Testing a local energy checked on a grid for a three-term power-law potential in three dimensions

(a) A particle in three dimensions has H = −∇² + V with V = r³/2 + 9r² − 2/r (ħ²/2m = 1). E₀ is its lowest energy with angular momentum ℓ = 1. Writing ψ = rYf(r), with Y a spherical harmonic, makes f a radial function in 5 dimensions, with ∇²f = f″ + 4f′/r and weight r⁴. Let C be the least value of Hξ/ξ at r = 1/2, 1 and 2, where ξ > 0 stands for f and has −ξ′/ξ = 3r + 1/(4r). Prove or refute the claim E₀ ≥ C.
(b) As in (a), with V = r³/2 + 9r² − 6/r and −ξ′/ξ = 3r/2 + 2.
(c) As in (a), with V = r³/2 + 9r² − 16/r and −ξ′/ξ = 2r + 3.

Bounds are rounded outwards (lower ones down, upper ones up), and in the proof C is rounded towards E₀. Gaps and percentages come from the rounded numbers as printed.

(a) The local energy is r³/2 + 9r² − 2/r + (15 + 3/(4r²)) − (9r² + 3/2 + 1/(16r²)) = r³/2 + 27/2 − 2/r + 11/(16r²), with the values
  r = 1/2: 1/16 + 27/2 − 4 + 11/4 = 197/16
  r = 1: 1/2 + 27/2 − 2 + 11/16 = 203/16
  r = 2: 4 + 27/2 − 1 + 11/64 = 1067/64
so C = 197/16 < 12.313. But at r = 2/3 it is 4/27 + 27/2 − 3 + 99/64 = 21073/1728, which is lower, so Barta's inequality with ξ does not give C.

For real W(r), integrating ‖f′ + Wf‖² by parts gives H = A†A + U, with A = d/dr + W and U = V + div W − W², where div W = W′ + 4W/r (it is enough to treat f that vanish near r = 0). As A†A ≥ 0, E₀ ≥ inf U, and a number lies under U if the difference can be written with no negative term. With W = br + a/r, U = r³/2 + (9 − b²)r² + 5b − 2ab − 2/r + (3a − a²)/r², and inf U is largest near a = 0.170 and b = 3.21. For W = 16r/5 + 13/(80r),
  div W = 16 + 39/(80r²) and W² = 256r²/25 + 26/25 + 169/(6400r²)
  U = r³/2 − 31r²/25 + 374/25 − 2/r + 2951/(6400r²)
  r²(U − 627/50) = r⁵/2 − 31r⁴/25 + 121r²/50 − 2r + 2951/6400 = (r − 1/2)²[(r − 3/2)²(r/2 + 323/450) + 19r²/450 + 49r/300] + (1/8)(r − 27/40)² + 1/2560 ≥ 0
so E₀ ≥ 627/50 = 12.54. That exceeds C, so the claim is true here.

Upper bound. The mean energy of any trial state is at least E₀. The state f = e^(−a²r²/2) has ⟨rⁿ⁺²⟩/⟨rⁿ⟩ = (n + 5)/(2a²) and ⟨r⟩ = 8/(3√π·a), and kinetic energy 5a²/2. So ⟨H⟩ = 5a²/2 + 4/(√π·a³) + 45/(2a²) − 8a/(3√π), which has a minimum near a = 1.85, and a = 11/6 gives E₀ ≤ 605/72 + 864/(1331√π) + 810/121 − 44/(9√π) < 12.705.

So 12.540 ≤ E₀ ≤ 12.705, a gap of 1.9% of the kinetic energy (8.54). Numerically (uncertified) E₀ ≈ 12.6904. On the same scale the lower bound misses it by 1.8%, and the upper by 0.17%. C = 12.3125 lies below the numerical E₀ by 4.4% of that scale.

(b) The local energy is r³/2 + 9r² − 6/r + (15/2 + 8/r) − (9r²/4 + 6r + 4) = r³/2 + 27r²/4 − 6r + 7/2 + 2/r, with the values
  r = 1/2: 1/16 + 27/16 − 3 + 7/2 + 4 = 25/4
  r = 1: 1/2 + 27/4 − 6 + 7/2 + 2 = 27/4
  r = 2: 4 + 27 − 12 + 7/2 + 1 = 47/2
so C = 25/4 = 6.25. But at r = 2/3 it is 4/27 + 3 − 4 + 7/2 + 3 = 305/54, which is lower, so Barta's inequality with ξ does not give C.

With W = br + a, U = r³/2 + (9 − b²)r² − 2abr + 5b − a² + (4a − 6)/r, and inf U is largest near a = 1.50 and b = 2.27. For W = 7r/3 + 3/2,
  div W = 35/3 + 6/r and W² = 49r²/9 + 7r + 9/4
  U = r³/2 + 32r²/9 − 7r + 113/12
  U − 101/16 = r³/2 + 32r²/9 − 7r + 149/48 = (r − 2/3)²(r/2 + 2/5) + (172/45)(r − 7/8)² ≥ 0
so E₀ ≥ 101/16 > 6.312. That exceeds C, so the claim is true here.

Upper bound. The state f = e^(−a²r²/2) has ⟨rⁿ⁺²⟩/⟨rⁿ⟩ = (n + 5)/(2a²) and ⟨r⟩ = 8/(3√π·a), and kinetic energy 5a²/2. So ⟨H⟩ = 5a²/2 + 4/(√π·a³) + 45/(2a²) − 8a/√π, which has a minimum near a = 2.04, and a = 2 gives E₀ ≤ 10 + 1/(2√π) + 45/8 − 16/√π = 125/8 − 31/(2√π) < 6.881.

So 6.312 ≤ E₀ ≤ 6.881, a gap of 5.4% of the kinetic energy (10.6). Numerically (uncertified) E₀ ≈ 6.7186. On the same scale the lower bound misses it by 3.8%, and the upper by 1.5%. C = 6.25 lies below the numerical E₀ by 4.4% of that scale.

(c) The local energy is r³/2 + 9r² − 16/r + (10 + 12/r) − (4r² + 12r + 9) = r³/2 + 5r² − 12r + 1 − 4/r, with the values
  r = 1/2: 1/16 + 5/4 − 6 + 1 − 8 = −187/16
  r = 1: 1/2 + 5 − 12 + 1 − 4 = −19/2
  r = 2: 4 + 20 − 24 + 1 − 2 = −1
so C = −187/16 > −11.69. But at r = 1/6 it is 1/432 + 5/36 − 2 + 1 − 24 = −10739/432, which is lower, so Barta's inequality with ξ does not give C.

The state f = e^(−ar) has ⟨rⁿ⁺¹⟩/⟨rⁿ⟩ = (n + 5)/(2a), and kinetic energy a². So ⟨H⟩ = a² + 105/(8a³) + 135/(2a²) − 8a, which has a minimum near a = 4.69, and a = 5 gives E₀ ≤ 25 + 21/200 + 27/10 − 40 = −2439/200 < −12.19. That is less than C, so the claim is false.

A valid lower bound. With W = kr + b + a/r, U = r³/2 + (9 − k²)r² − 2bkr − 2ak − b² + 5k + (−2ab + 4b − 16)/r + (3a − a²)/r², and inf U is largest near a = 0.0506, b = 3.65 and k = 1.63. For W = 19r/12 + 11/3 + 1/(20r),
  div W = 95/12 + 44/(3r) + 3/(20r²) and W² = 361r²/144 + 209r/18 + 4897/360 + 11/(30r) + 1/(400r²)
  U = r³/2 + 935r²/144 − 209r/18 − 2047/360 − 17/(10r) + 59/(400r²)
  r²(U + 6829/540) = r⁵/2 + 935r⁴/144 − 209r³/18 + 7517r²/1080 − 17r/10 + 59/400 = (r − 3/5)²[(r − 1/5)²(r/2 + 2963/1488) + (7396/1395)(r − 203/860)²] + (13/135)(r − 9/25)² ≥ 0
so E₀ ≥ −6829/540 > −12.65.

So −12.65 ≤ E₀ ≤ −12.19, a gap of 2.1% of the kinetic energy (21.6). Numerically (uncertified) E₀ ≈ −12.490. On the same scale the lower bound misses it by 0.74%, and the upper by 1.4%. C ≈ −11.688 lies above the numerical E₀ by 3.7% of that scale.